Exactly solvable pieces for the SU(5) Heisenberg model on the stacked triangular lattice, J = (1/3, 1)

SU(5) spins, each with five colours, sit on the infinite stacked triangular lattice (identical layers directly above each other). Its 3D cell has one site (A), and A(1,0,0) is A shifted by (1,0,0) cells. Each cell's four bonds form two symmetry classes:
class 1, J₁ = 1/3: A–A(1,0,0), A–A(0,1,0), A–A(1,−1,0) (in a layer, making sheets)
class 2, J₂ = 1: A–A(0,0,1) (between layers, making chains)
H = Σ J Pᵢⱼ counts each bond once, and Pᵢⱼ swaps two sites' colours. Bound the ground-state energy per site, e.

Decimal bounds are rounded outwards (lower ones down, upper ones up). Gaps and percentages come from the printed numbers.

Let pₖ be the mean of ⟨P⟩ over class k. The classes have 3 and 1 bonds per site, so e = p₁ + p₂. An operator inequality on a small piece, averaged over its symmetry copies, constrains p₁ and p₂ in any state. Minimizing e under such constraints gives a lower bound. A piece's sites are numbered as listed. The sum C of all swaps within a set equals Σ (column − row) over the boxes of its Young diagram, which has at most five rows, and subsets' diagrams combine by the Littlewood–Richardson rule. Diagrams are given by row lengths, in the order of the C terms.

Single bonds allow −1 ≤ p₁, p₂ ≤ 1, so e ≥ −2, with the optimum p = (−1, −1).

Stars.
(a) On the eight-arm star {A, A(1,0,0), A(−1,0,0), A(0,1,0), A(0,−1,0), A(0,0,1), A(0,0,−1), A(1,−1,0), A(−1,1,0)}, P₁₂+P₁₃+P₁₄+P₁₅+P₁₆+P₁₇+P₁₈+P₁₉ = C(1…9) − C(2…9) has minimum −4, at [2⁴,1] [2⁴] (C = −12, −8), [3,2,2,1,1] [3,2,2,1] (C = −8, −4), [3,3,1³] [3,3,1,1] (C = −6, −2) and others, and next −3. Its bonds 1–2, 1–3, 1–4, 1–5, 1–8, 1–9 (class 1) and 1–6, 1–7 (class 2) give 6p₁ + 2p₂ ≥ −4, which the last optimum's −8 violates.
By p₂ ≥ −1 and (a), e = (2/3)p₂ + (1/6)(6p₁ + 2p₂) ≥ −2/3 − 2/3 = −4/3, now at p = (−1/3, −1).

Simplices gain nothing, as p = (−1/3, −1) still satisfies the one inequality kept for these pieces: 3p₁ ≥ −3, from equal weights on the triangle {A, A(1,0,0), A(0,1,0)}.

Complete multipartite pieces gain nothing, as p = (−1/3, −1) still satisfies both inequalities kept for these pieces: 4p₁ ≥ −4, from equal weights on the square {A, A(1,0,0), A(0,1,0), A(1,−1,0)} (opposite corners first); and 2p₁ + 2p₂ ≥ −4, from equal weights on the square {A, A(1,0,1), A(1,0,0), A(0,0,1)} (opposite corners first).

Pieces with weighted inner bonds gain nothing, as p = (−1/3, −1) still satisfies all 13 inequalities kept for these pieces, which aren't listed here.

Trial states give upper bounds.
A group of n sites, antisymmetrized in n colours, has P = −1 inside. Between groups of n and m sites with s colours in common, ⟨P⟩ = s/(nm).
Colour {A, A(0,0,−1), A(0,0,−2), A(0,0,−3)} with 1,2,3,4 and {A(0,0,1), A(0,0,2), A(0,0,3), A(0,0,4)} with 1,2,3,5, and repeat by (2,−1,0), (1,−1,−2) and (0,2,0). Then p₁ = (16 × 3/16 + 8 × 1/4)/24 = 5/24 and p₂ = (6 × (−1) + 2 × 3/16)/8 = −45/64, so e ≤ −95/192 < −0.4947.
Colour {A, A(0,0,1), A(0,0,−1), A(0,0,2), A(0,0,−2)} with 1,2,3,4,5, and repeat by (2,−1,−1), (1,0,1) and (1,−2,0). Then p₁ = 1/5 and p₂ = (4 × (−1) + 1/5)/5 = −19/25, so e ≤ −14/25 = −0.56.
Random colours have e = 2/5, and the second state gains 24/25 on that.

Each row keeps the pieces above it, except in the last column. Gaps run from the exact fractions above to the −14/25 of the second state, relative to that gain.
pieces added | inequalities kept for these pieces (the strongest for each left side) | e ≥ | gap | e ≥ from these and single bonds
single bonds | 4 | −2.0000 | 150% | −2.0000
stars | 6 | −1.3334 | 81% | −1.3334
simplices | 1 | −1.3334 | 81% | −2.0000
complete multipartite pieces | 2 | −1.3334 | 81% | −2.0000
pieces with weighted inner bonds | 13 | −1.3334 | 81% | −2.0000
Of the inequalities kept in all rows together, 18 aren't printed above, as no bound in the table needs them.

So −1.3334 ≤ e ≤ −0.5600. The second state leaves slack 6/25 in p₂ ≥ −1 and 92/25 in (a). Multiplied by 2/3 and 1/6, that is 21% and 79% of the gap of 58/75. With e ≤ −14/25, single bonds and the lettered inequalities force −0.720 ≤ p₁ ≤ 0.440; p₂ ≤ 0.160.

Varying J₁ alone also uses:
  6p₁ ≥ −4, from equal weights on the six-arm star {A, A(1,0,0), A(−1,0,0), A(0,1,0), A(0,−1,0), A(1,−1,0), A(−1,1,0)}
The bound is then a broken line:
J₁ | optimal p | e ≥
0 to 1 | (−1/3, −1) | −1 − J₁
1 to 2 | (−2/3, 0) | −2J₁